Pairing of 8 active electrons in levels of a periodic 4×6 tight-binding lattice: quasi-spin bounds

The model keeps six levels at ε = 0, 1, 2, 3, 4, 5 (in model units), with room for Ω = 1, 2, 2, 6, 2, 6 time-reversed pairs. All 8 electrons are paired (seniority 0). With p_j pairs in level j, and S₊ = Σ S_j₊ creating a pair in any state,
H = 2 p₂ + 4 p₃ + 6 p₄ + 8 p₅ + 10 p₆ − G S₊S₋, G = 0.6.
Bound the lowest energy E in this sector.

Bounds are rounded outwards (lower ones down, upper ones up), and the terms that go into them to the safe side. Gaps come from the printed numbers, unless stated otherwise.

The levels are quasi-spins 1/2, 1, 1, 3, 1, 3, with S_j₊S_j₋ = p_j(Ω_j − p_j + 1). The Fermi sea p = (1, 2, 1, 0, 0, 0) gives E ≤ 8 − 0.6·(1·1 + 2·1 + 1·2) = 5. The total quasi-spin is ≤ 19/2, so its Casimir gives S₊S₋ ≤ 4·16 = 64 and E ≥ 8 − 0.6·64 = −30.4. The state φ that attains 64 fills each level to 4/19, and has energy (4/19)·124 − 38.4 ≤ −12.29.

Cauchy–Schwarz. With weights w = 0.11, 0.16, 0.12, 0.29, 0.09, 0.23 of sum 1, S₊S₋ ≤ Σ S_j₊S_j₋/w_j, so H ≥ Σ f_j(p_j) with convex f_j:
f₁ = −(0.6/0.11) p(2 − p), increments −5.45
f₂ = 2 p − (0.6/0.16) p(3 − p), increments −5.50, 2.00
f₃ = 4 p − (0.6/0.12) p(3 − p), increments −6.00, 4.00
f₄ = 6 p − (0.6/0.29) p(7 − p), increments −6.41, −2.28, 1.86, 6.00, 10.14, 14.28
f₅ = 8 p − (0.6/0.09) p(3 − p), increments −5.33, 8.00
f₆ = 10 p − (0.6/0.23) p(7 − p), increments −5.65, −0.43, 4.78, 10.00, 15.22, 20.43
The 4 smallest increments end at −5.50 (next: −5.45) and give p = (0, 1, 1, 1, 0, 1), so E ≥ 0 − 5.5 − 6 − 6.414 + 0 − 5.653 ≥ −23.57.

Cooper pairs as bosons. Since p_j ≥ S_j₊S_j₋/Ω_j, Cauchy–Schwarz shows that each pair has at least the energy z, for any z < 0 with G Σ Ω_j/(2ε_j − z) ≤ 1. At z = −5.797 that sum is 0.6·(1/5.797 + 2/7.797 + 2/9.797 + 6/11.797 + 2/13.797 + 6/15.797) < 1, so E ≥ 4·(−5.797) ≥ −23.19.

Two-level pieces. Write H as a sum of five pieces, each with one step of the spectrum and a share of G, so that E is at least the sum of their minima. With q pairs above level k, a piece is tridiagonal in q, for two quasi-spins that Perron–Frobenius makes maximal.
k | piece | quasi-spins | q | lowest ≥
1 | 2 q − 0.078 S₊S₋ | 1/2, 9 | 3 to 4 | 1.917
2 | 2 q − 0.144 S₊S₋ | 3/2, 8 | 1 to 4 | −3.339
3 | 2 q − 0.156 S₊S₋ | 5/2, 7 | 0 to 4 | −5.125
4 | 2 q − 0.126 S₊S₋ | 11/2, 4 | 0 to 4 | −5.865
5 | 2 q − 0.096 S₊S₋ | 13/2, 3 | 0 to 4 | −4.754
Piece 1 has diagonal (2.178, 3.32) and off-diagonal −0.078·(√60). Shifted by −1.917, its pivots are 0.261, 0.0044 > 0.
Piece 2 has diagonal (−0.736, −0.896, −0.48, 0.512) and off-diagonal −0.144·(√90, √168, √156). Shifted by 3.339, its pivots are 2.60, 1.73, 0.841, 0.0033 > 0.
Piece 3 has diagonal (−1.248, −1.588, −1.304, −0.396, 1.136) and off-diagonal −0.156·(√112, √234, √288, √220). Shifted by 5.125, its pivots are 3.88, 2.83, 1.81, 0.860, 0.037 > 0.
Summing all five, E ≥ −17.17.

Barta. No off-diagonal element of H is positive, so E is at least the least local energy Hψ/ψ of any ψ > 0. With the amplitude Π x_j^p_j on each placement of the 4 pairs, Hψ/ψ = Σ 2ε_j p_j − G[4 + (Σ p_j/x_j)(Σ (Ω_j − p_j) x_j)]. For x = 1, 0.849, 0.666, 0.546, 0.466, 0.408, the five lowest of the 87 fillings p and the highest are
(0, 0, 0, 4, 0, 0): 24 − 0.6·(4 + 7.327·8.502) ≥ −15.78
(1, 0, 0, 3, 0, 0): 18 − 0.6·(4 + 6.495·8.048) ≥ −15.77
(0, 0, 0, 2, 2, 0): 28 − 0.6·(4 + 7.955·8.662) ≥ −15.75
(0, 0, 0, 3, 1, 0): 26 − 0.6·(4 + 7.641·8.582) ≥ −15.75
(1, 2, 1, 0, 0, 0): 8 − 0.6·(4 + 4.8573·7.322) ≥ −15.74
(0, 2, 0, 0, 0, 2): 24 − 0.6·(4 + 7.258·8.172) ≥ −13.99
So E ≥ −15.78.

The projected BCS state (S₁₊ + 0.8 S₂₊ + 0.65 S₃₊ + 0.54 S₄₊ + 0.45 S₅₊ + 0.39 S₆₊)⁴|0⟩/4! has a squared norm of about 37.9, the t⁴ coefficient of (1 + t) (1 + 0.64 t)² (1 + 0.4225 t)² (1 + 0.2916 t)⁶ (1 + 0.2025 t)² (1 + 0.1521 t)⁶. It has ⟨p⟩ ≈ 0.492, 0.747, 0.551, 1.22, 0.297, 0.689 and, from unrounded values, Σ 2ε_j⟨p_j⟩ ≤ 20.30907 and ⟨S₊S₋⟩ ≥ 59.09538, so E ≤ 20.30907 − 0.6·59.09538 ≤ −15.1481. Barta's least and greatest local energies Hψ/ψ for a converged ψ > 0 (87 components, 20 ms) give −15.1511 ≤ E ≤ −15.1510, with ⟨p⟩ ≈ 0.493, 0.752, 0.552, 1.21, 0.301, 0.689. That upper bound is a gain of 20.151 on the sea, of which this projected state misses 0.014%.

The column G = 0.6 gives the gap from each lower bound above to −15.1510, as a share of that gain. The other two use their own gains, and retuned, unrounded bounds.
method | G = 0.15 | G = 0.6 | G = 2.4 | time
Casimir | 910% | 76% | 14% | <1 ms
Cauchy–Schwarz | 251% | 42% | 22% | 50 ms
bosons | 167% | 40% | 8.8% | 0.1 s
two-level pieces | 176% | 10% | 0.41% | 80 ms
Barta | 87% | 3.1% | 0.10% | 30 ms